A wire with two sharp bends

A hard-walled strip of width 1 has mitred corners. Its centre line comes from infinity, turns 90° left at A, runs 2, turns 75° left at B, and goes on for ever. Bound the eigenvalues λₙ of −∇² below the continuum's edge π².

Bounds are rounded outwards (lower ones down, upper ones up). Gaps and binding energies come from the printed numbers.

Let the two leads start 1/4 beyond the first and last inner corners. Cut each lead off. A hard wall at the cut raises the levels. A Robin wall with the coefficient κ = √(t − ε), where t is that lead's threshold, can only lower any level that lies below the energy ε. With ε at the edge, finite elements (Lehmann–Goerisch from below, Ritz from above) bracket the count:

lead kept, in widths | Robin levels ≥ | hard levels ≤ | count | time
0 | 8.595, 9.578, 14.26 | 10.09 | 0 to 2 | 0.3 s
1/2 | 8.869, 9.680, 12.40 | 9.364, 10.81 | 1 to 2 | 0.4 s
3/2 | 9.019, 9.749, 10.72 | 9.096, 10.09 | 1 to 2 | 0.5 s

Putting ε at each level gives the lower bounds below, and trial tails that decay at the rate κ give the upper ones. Binding is the edge minus the upper bound.

n | κ | lower | upper | binding/edge | gap/binding
1 | 0.9019 | 9.0543 | 9.0557 | 8.25% | 0.17%
2 | 0.2315 | 9.81532 | 9.81587 | 0.54% | 1.0%

So exactly two levels lie below the edge, and the hard walls miss one. By the same method, a lone bend has its lowest level in [9.5159, 9.5166] at 75° and [9.1690, 9.1702] at 90°. So by the upper bounds λ₁ binds 1.16 times as strongly as the sharpest bend alone. The table gives the trial probabilities (uncertified).

n | AB | both ends
1 | 51.5% | 48.5%
2 | 13.0% | 87.0%